SU(2) electrons at fillings 1/2, 9/10 and 3/2 of the n = 1 Landau level, in an inversion layer

Electrons with two degenerate flavours on the infinite plane are confined to the n = 1 Landau level, with ν particles per flux quantum. Lengths are in magnetic lengths ℓ, and energies in e²/ℓ. The Coulomb law is averaged over a frozen Fang–Howard profile of density ∝ z² exp(−z/0.2). The pair potential v(r) has the transform v̂(k) = (2π/k)(8 + 1.8k + 0.12k²)/(8(1 + 0.2k)³). The level's form factor is F = 1 − (1/2)x, with x = k². We bound ε, the least interaction energy per particle less the uniform mean field, over all flavour states, in this projected model.

Bounds are rounded outwards: lower ones and their terms down, and upper ones (the trial states' energies) up. Gaps and percentages come from the printed numbers.

The guiding centres Rⱼ have a structure factor s = ⟨|Σⱼ exp(ik·Rⱼ)|²⟩/N ≥ 0, averaged over angles and without the mean density's peak. Write x = k² and [f] = ∫s f exp(−x/2) dx. A particle has on average aₘ = 2ν − 2(−1)ᵐ + [Lₘ] ≥ 0 partners of relative angular momentum m, with Laguerre's Lₘ(x). Swapping a pair's flavours gives −(−1)ᵐ, so the SU(2) generators' structure factor, also nonnegative, has moments [Lₘ]′ = 3 − (3/2)aₘ for even m and −3 + (1/2)aₘ for odd m. Pairs of holes can't be negative in number either, so aₘ ≥ 12 − 12/ν for odd m and 4 − 4/ν for even m. With U = (1 − (1/2)x)² v̂/(4π), ε = ε₀ + [U]/2, where ε₀ = −½∫U exp(−x/2) dx = −0.356192, rounded down. Since s ≥ 0, any W ≤ U has [W] ≤ [U], and any Y ≥ 0 has [Y] ≥ 0. A certificate is a W whose moment the constraints bound from below. Interval arithmetic proves each inequality for all x > 0.

ν = 1/2.
W = 0.047L₀ + 0.045L₂ + 0.008L₃ = 0.1 − 0.114x + 0.069x²/2 − 0.008x³/6 ≤ U

x | 0.5 | 1 | 2.1 | 4 | 7 | 10 | 15
U | 0.3120 | 0.0897 | 0.0005 | 0.1376 | 0.5617 | 1.083 | 2.046
W | 0.0515 | 0.0192 | 0.0004 | 0.1107 | 0.5352 | 1.077 | 1.653

So [W] = 0.168 − 0.2ν + 0.047a₀ + 0.045a₂ + 0.008a₃, and ε ≥ −0.35620 + 0.03400 = −0.32220.

ν = 9/10.
W = 0.02465L₀ − 0.000005L₁ + 0.024865L₂ − 0.000005L₃ − 0.000015L₄ + 0.000275L₅ = 0.049765 − 0.051025x + 0.02751x²/2 − 0.002685x³/6 + 0.00136x⁴/24 − 0.000275x⁵/120 ≤ U
Y = 0.00002L₀ − 0.00001L₁ + 0.00001L₂ − 0.00001L₃ + 0.00001L₄ − 0.00001L₅ = 0.00001 + 0.00003x − 0.00006x²/2 + 0.00007x³/6 − 0.00004x⁴/24 + 0.00001x⁵/120 ≥ 0

x | 0.5 | 1 | 1.4 | 2 | 4 | 7.5 | 10 | 16.7
U | 0.3120 | 0.0897 | 0.0259 | 0 | 0.1376 | 0.6438 | 1.083 | 2.390
W | 0.0276 | 0.0121 | 0.0043 | −0.00001 | 0.0493 | 0.3769 | 0.8050 | 2.380
Y | 0.00002 | 0.00002 | 0.00002 | 0.00002 | 0.0001 | 0.0002 | 0.0006 | 0.0251

So [W] − [Y]′ = 0.09826 − 0.09953ν + 0.02468a₀ + 0.02488a₂ + 0.00028a₅, and ε ≥ −0.35620 + 0.00434 = −0.35186.

ν = 3/2. Use the first certificate again.

So [W] ≥ 0.02266 + 0.047(a₀ − 4/3) + 0.045(a₂ − 4/3) + 0.008(a₃ − 4), and ε ≥ −0.35620 + 0.01133 = −0.34487.

Upper bounds come from Hartree–Fock states with full flavours and one partly filled. Uniform occupation f of a flavour gives its particles fε₀.

State | ν = 1/2 | ν = 9/10 | ν = 3/2
uniform occupation | −0.1780 | −0.3205 | −0.2968
stripes | −0.2864 (period 5.1) | −0.3361 (period 6.9) | −0.3329 (period 5.1)
triangular Wigner crystal | −0.2835 | −0.3400 (of holes) | −0.3319
triangular crystal of 2-particle bubbles | −0.2906 | −0.3294 (of holes) | −0.3343
triangular crystal of 3-particle bubbles | −0.2861 | – | −0.3328

Optimized lower bounds follow, first from the pair constraints up to a given m, and last with one group of them left out.

Constraints | ν = 1/2 | ν = 9/10 | ν = 3/2 | Time
s ≥ 0 alone | −0.3562 | −0.3562 | −0.3562 | –
m ≤ 1 | −0.3562 | −0.3562 | −0.3562 | 0.04 s
m ≤ 3 | −0.3220 | −0.3538 | −0.3448 | 0.06 s
m ≤ 5 | −0.3220 | −0.3518 | −0.3448 | 0.08 s
m ≤ 7 | −0.3220 | −0.3518 | −0.3448 | 0.09 s
m ≤ 11 | −0.3220 | −0.3518 | −0.3448 | 0.1 s
m ≤ 15 | −0.3219 | −0.3518 | −0.3448 | 0.2 s
m ≤ 19 | −0.3219 | −0.3518 | −0.3448 | 0.3 s
m ≤ 19 without aₘ ≥ 0 | −0.3562 | −0.3562 | −0.3448 | –
m ≤ 19 without the flavour channel | −0.3219 | −0.3518 | −0.3448 | –
m ≤ 19 without hole pairs | – | – | −0.3562 | –

With gaps relative to the best trial energy:
At ν = 1/2, −0.3219 ≤ ε ≤ −0.2906 (11%); at maximal polarization, the pair constraints of the one partly filled flavour give ε ≥ −0.3214.
At ν = 9/10, −0.3518 ≤ ε ≤ −0.3400 (3.5%); at maximal polarization, the pair constraints of the one partly filled flavour give ε ≥ −0.3407.
At ν = 3/2, −0.3448 ≤ ε ≤ −0.3343 (3.1%); at maximal polarization, the pair constraints of the one partly filled flavour give ε ≥ −0.3446.

The first amplitudes at the relaxations' optima are uncertified, and 0 means under 0.0005.

m | 0 | 1 | 2 | 3 | 4 | 5 | 6 | 7
pseudopotential Vₘ | 0.533 | 0.399 | 0.389 | 0.304 | 0.259 | 0.230 | 0.208 | 0.192
ν = 1/2: aₘ with pair constraints | 0 | 1.37 | 0 | 0 | 0.31 | 5.49 | 0 | 1.02
in the best trial state | 0 | 1.46 | 0 | 1.64 | 0 | 2.28 | 0 | 2.47
ν = 9/10: aₘ with pair constraints | 0 | 3.55 | 0 | 2.24 | 3.17 | 0 | 1.30 | 5.66
in the best trial state | 0 | 3.56 | 0 | 3.56 | 0 | 3.56 | 0 | 3.56
ν = 3/2: aₘ with pair constraints | 1.33 | 4.46 | 1.33 | 4.00 | 1.44 | 5.83 | 1.33 | 4.34